TE gap above band 1 of a hexagonal photonic crystal of round holes, with plane group p6mm

Light in the plane of an infinite crystal obeys −∇·(∇H/ε) = (2πν)² H, for the field perpendicular to the plane, where ν is 1 over the vacuum wavelength. The cell is spanned by two unit vectors 120° apart. With centres in fractional coordinates, ε = 1 in a disc of radius 0.39 centred at (0, 0); and ε = 6 elsewhere. Bound max ν₁(k) and min ν₂(k) over the Brillouin zone.

Bounds, including that on |k|, are rounded outwards (lower ones down, upper ones up). So are the percentages that bound gap/midgap, which come from the printed bounds on ν.

Wave vectors are listed in the reciprocal basis, so exp(2πi G·r) is periodic for integers G = (h, j), and |G|² = (4/3)[h² + hj + j²]. The discs fill f = π×0.39²/(√3/2) ≈ 0.5518 of the cell. So 1/ε has mean 0.6265 and Fourier coefficients (5/6) × f F S, where F = 2J₁(x)/x at x = 2π|G| × radius, and S is the mean of exp(−2πi G·r) over the centres. These are the first few, with each entry calculated from unrounded values:

G | G² | x | F | S | coefficient
(1, 0) | 4/3 | 2.83 | 0.283 | 1 | 0.1299
(1, 1) | 4 | 4.90 | −0.128 | 1 | −0.0591
(2, 0) | 16/3 | 5.66 | −0.116 | 1 | −0.0534
(2, 1) | 28/3 | 7.49 | 0.035 | 1 | 0.0162
(3, 0) | 12 | 8.49 | 0.064 | 1 | 0.0296
(2, 2) | 16 | 9.80 | 0.019 | 1 | 0.0087
(3, 1) | 52/3 | 10.20 | −0.001 | 1 | −0.0006

Write [g] for a function's matrix in the kept plane waves. Ritz's method, with [1/ε], gives upper bounds. By Cauchy–Schwarz, multiplication by a positive g is at least the operator that is [1/g]⁻¹ on those waves and 0 on the rest. Apply that to g = 1/ε − 1/c, with a constant c > 6. The omitted waves then decouple and see ε = c. So replacing [1/ε] by 1/c + [1/g]⁻¹ gives lower bounds, so long as each omitted wave has |k + G|² ≥ cν².

For example, at k = (1/2, 0) keep the two waves with |k + G|² = 1/3, the next having 1. The better standing wave puts 0.5518 − 0.1559 of its squared gradient in the discs, so ν₁² ≤ (1/3)×(0.3959/1 + 0.6041/6), or ν₁ ≤ 0.407. For ν = 0.269, c ≈ 13.82, and the replacement's smaller eigenvalue is 1/c + 1/(0.3959×1.0780 + 0.6041×10.604) ≈ 0.2187, at least ν²/|k|² ≈ 0.2171. So ν₁ ≥ 0.269 there.

Symmetry and time reversal leave 1/12 of the zone, a triangle with corners Γ = (0, 0), M = (1/2, 0) and K = (1/3, 1/3). There |k| ≤ 0.667, so c = (least omitted |G| − 0.667)²/0.67², rounded down, serves up to ν = 0.67. The usual inverse rule, [ε]⁻¹, is the limit c → ∞, which has no such guarantee. Where a coarse search puts the edges:

waves | next G² | c | ν₁ at K | ν₂ at M | ν₂ by the inverse rule | time
19 | 28/3 | 12.7 | [0.321, 0.380] | [0.429, 0.491] | 0.445 | 5 ms
61 | 76/3 | 42.4 | [0.328, 0.345] | [0.446, 0.474] | 0.448 | 10 ms
199 | 76 | 144 | [0.3297, 0.3379] | [0.451, 0.465] | 0.451 | 55 ms
595 | 676/3 | 458 | [0.3299, 0.3346] | [0.4529, 0.4604] | 0.453 | 0.6 s

With 595 waves, the symmetry points and corners have:

k | vacuum ν² | ν₁ | ν₂
Γ | 0, 4/3 (×6) | [0.000, 0.001] | [0.628, 0.643]
M | 1/3 (×2) | [0.296, 0.302] | [0.452, 0.461]
K | 4/9 (×3) | [0.329, 0.335] | [0.488, 0.497]

The quadratic form is convex in k. So on a triangle, the top Ritz value in the centre's lowest state is greatest at a corner, and bounds ν₁ from above. Five triangles give ν₁ ≤ 0.382:

corners | its ν there
Γ, (1/4, 0), (1/6, 1/6) | 0.102, 0.188, 0.220
(1/6, 1/6), (1/3, 1/12), (1/4, 1/4) | 0.217, 0.271, 0.303
(1/4, 0), M, (1/6, 1/6) | 0.194, 0.360, 0.224
(1/4, 1/4), (1/3, 1/12), K | 0.299, 0.289, 0.377
(1/3, 1/12), M, K | 0.292, 0.323, 0.382

For ν₂, take the lower-bound form, replace it by its tangent in k at the centre, and add a large penalty, of rank one, on its own lowest state there. The least eigenvalue is then at most ν₂², and concave in k, so it's least at a corner. Five triangles give ν₂ ≥ 0.420:

corners | its ν there
Γ, (1/4, 0), (1/6, 1/6) | 0.622, 0.559, 0.559
(1/6, 1/6), M, K | 0.539, 0.420, 0.436
(1/4, 0), (1/3, 1/12), (1/6, 1/6) | 0.561, 0.488, 0.568
(1/4, 0), (3/8, 0), (1/3, 1/12) | 0.559, 0.491, 0.492
(3/8, 0), M, (1/3, 1/12) | 0.490, 0.433, 0.491

Now bisect the worst cell repeatedly, each half keeping its parent's bound if that is better.

triangles | max ν₁ ≤ | min ν₂ ≥ | gap/midgap ≥ | time
1 + 1 | 0.428 | 0.373 | not proved | 0.4 s
5 + 5 | 0.382 | 0.420 | 9.4% | 2.2 s
20 + 20 | 0.336 | 0.452 | 29.4% | 9.0 s
80 + 80 | 0.335 | 0.452 | 29.7% | 37 s

So 0.335 < ν < 0.452 has no TE mode. Conversely ν₁ ≥ 0.3299 at K and ν₂ ≤ 0.4604 at M, which encloses both edges and limits the ratio to 33.1%. Before rounding, the cutoff's uncertainty in those two levels makes up nearly all of the enclosures' combined width. Those two Ritz states hold 88% and 31% of their electric energy where ε = 6.

TM modes fill this gap: band 2 runs from below 0.325 at K to above 0.5 at Γ.

With 301 waves and other sizes:

radius | max ν₁ | min ν₂
0.33 | [0.299, 0.303] | [0.383, 0.393]
0.37 | [0.317, 0.323] | [0.428, 0.439]
0.41 | [0.346, 0.355] | [0.475, 0.486]
0.45 | [0.396, 0.413] | [0.516, 0.525]

Raising ε anywhere lowers every frequency, so 0.355 < ν < 0.428 stays free of TE modes even if each radius errs independently by up to 0.02.